Free energy of the two-species Widom–Rowlinson gas on a two-dimensional net with coordination 3, 6 and 7

The infinite net has sites A, B and C in each cell (x,y). The bonds are A–A(0,1), A–B, A–B(0,−1), A–B(0,1), A–C, A–C(0,−1), B–B(0,1), B–C(−1,0) and their translates, where a bare letter means cell 0. Each site is empty (0, with n = 0) or holds a particle a or b (n = 1). cᵢⱼ is 1 for two particles of different species and otherwise 0. The Boltzmann weight has a factor (1 − cᵢⱼ) for each bond and (1/2)^nᵢ for each site. Z sums these weights on a box of N sites with free boundaries. Bound p = lim (ln Z)/N, which is −βf per site.

Bounds are rounded outwards (lower ones down, upper ones up). Gaps and percentages come from the printed numbers.

Give the states 0, a, b independent probabilities (2/3, 1/3, 0) on every site, which breaks no exclusion. By Gibbs–Bogoliubov, p is at least any state's entropy plus its mean log weight, here 0.6365 + (1/3) ln(1/2), so p ≥ 0.4054.

Order the sites by y, then x, then letter, and write the weight as a product of one factor W per site, which depends on that site and on a few earlier ones, its shield. Summing over the last site turns its W into a number R(shield), and so on backwards, so each site multiplies Z by between min R and max R. Moving a positive factor from some sites in one W to their translates in another leaves p unchanged, and can make R more even. Each site is numbered 0, and its shield 1, 2, … is the first k of its list, but always includes those before the semicolon, with which it interacts.
A: C(0,−1), B(0,−1), A(0,−1); C(−1,0), A(1,−1), B(1,−1), A(−1,0), B(−1,0)
B: A, C(−1,0), B(0,−1), A(0,−1); A(−1,0), B(−1,0), A(1,−1), B(1,−1)
C: A; B, A(1,−1), B(1,−1), C(1,−1), A(2,−1), B(2,−1), A(−1,0)
Shield states are listed up to permuting the species. States that break an exclusion within the shield cannot occur, and are left out.

With nothing moved, only the sites that interact with site 0 matter.
A: With the exclusion already obeyed on 1–3 and 2–3, W = (1 − c₀₁)(1 − c₀₂)(1 − c₀₃) · (1/2)^n₀, so R(000) = 1 + 2×1/2 = 2, R(ab0) = 1, and otherwise R = 3/2.
B: With the exclusion already obeyed on 1–3, 1–4 and 3–4, W = (1 − c₀₁)(1 − c₀₂)(1 − c₀₃)(1 − c₀₄) · (1/2)^n₀, so R(0000) = 1 + 2×1/2 = 2, R(0a0b) = R(0ab0) = R(0abb) = R(ab00) = R(ab0a) = R(aba0) = R(abaa) = 1, and otherwise R = 3/2.
C: W = (1 − c₀₁) · (1/2)^n₀, so R(0) = 1 + 2×1/2 = 2, R(a) = 1 + 1/2 = 3/2.
Hence 1 × 1 × 3/2 ≤ e^(3p) ≤ 2 × 2 × 2, and 0.135 ≤ p ≤ 0.694.

At k = 1, move factors from 2 of A to 0 of B; 2 of B to 0 of C and 1 of C to 0 of A.
A: With the exclusion already obeyed on 1–3 and 2–3, W = (1 − c₀₁)(1 − c₀₂)(1 − c₀₃) · (1/2)^n₀ · (7/5)^n₂ · (4/5)^n₀, so R(000) = 1 + 2×2/5 = 9/5, R(0a0) = R(0aa) = R(aa0) = R(aaa) = 7/5 + 14/25 = 49/25, and otherwise R = 7/5.
B: With the exclusion already obeyed on 1–3, 1–4 and 3–4, W = (1 − c₀₁)(1 − c₀₂)(1 − c₀₃)(1 − c₀₄) · (1/2)^n₀ · (5/7)^n₀ · (5/4)^n₂, so R(0000) = 1 + 2×5/14 = 12/7, R(000a) = R(00a0) = R(00aa) = R(a000) = R(a00a) = R(a0a0) = R(a0aa) = 1 + 5/14 = 19/14, R(0a0b) = R(0ab0) = R(0abb) = R(ab00) = R(ab0a) = R(aba0) = R(abaa) = 5/4, and otherwise R = 95/56.
C: W = (1 − c₀₁) · (1/2)^n₀ · (4/5)^(n₀ − n₁), so R(0) = 1 + 2×2/5 = 9/5, R(a) = 5/4 + 1/2 = 7/4.
Hence 7/5 × 5/4 × 7/4 ≤ e^(3p) ≤ 49/25 × 12/7 × 9/5, and 0.373 ≤ p ≤ 0.600.

Next, arbitrary moved factors are optimized for each side separately, the lower one by a local search. The upper bound is then the Markov entropy decomposition, which replaces the entropy per site by that of a site given its shield. Gaps are relative to Δ ≈ 0.491, the midpoint of the best bounds.
k | shield states | p ≥ | p ≤ | gap/Δ | time
1 | 34 | 0.460 | 0.530 | 14% | 0.2 s
2 | 36 | 0.468 | 0.517 | 10% | 0.2 s
3 | 43 | 0.468 | 0.517 | 10% | 0.2 s
4 | 74 | 0.482 | 0.499 | 3.5% | 0.3 s
5 | 190 | 0.4859 | 0.4958 | 2.0% | 0.5 s
6 | 456 | 0.4890 | 0.4938 | 0.98% | 0.8 s
7 | 1,077 | 0.4895 | 0.4933 | 0.77% | 10 s
8 | 2,775 | 0.4904 | 0.4924 | 0.41% | 11 s

Adding C(−1,0) for A and B(1,−1) for C at k = 4 divides the gap by 2.9, while adding A(1,−1) for C at k = 3 doesn't change it to the digits shown. The Bethe approximation, 0.4825, lies 1.6% of Δ below the best lower bound. At k = 6, the upper bound is 0.694 with nothing moved, 0.5771 with one-site factors, 0.5071 with pairs, 0.4955 with triples and 0.4938 with four-site factors, as with all factors.

The local distribution that attains the k = 8 upper bound has, uncertified, ⟨nᵢ⟩ = 0.313, against 0.333 in the product state. With the weight (1/2)^(nᵢ) changed to w^(nᵢ), w = 5/11 gives p ≤ 0.4633 and w = 11/20 gives p ≤ 0.5230. As p is convex in ln w, with slope ⟨nᵢ⟩, chords to p ≥ 0.4904 prove 0.284 ≤ ⟨nᵢ⟩ ≤ 0.343, averaged over sites. For the entropy s = p − ⟨nᵢ⟩ ln(1/2) that means 0.687 ≤ s ≤ 0.731, out of ln 3 = 1.099.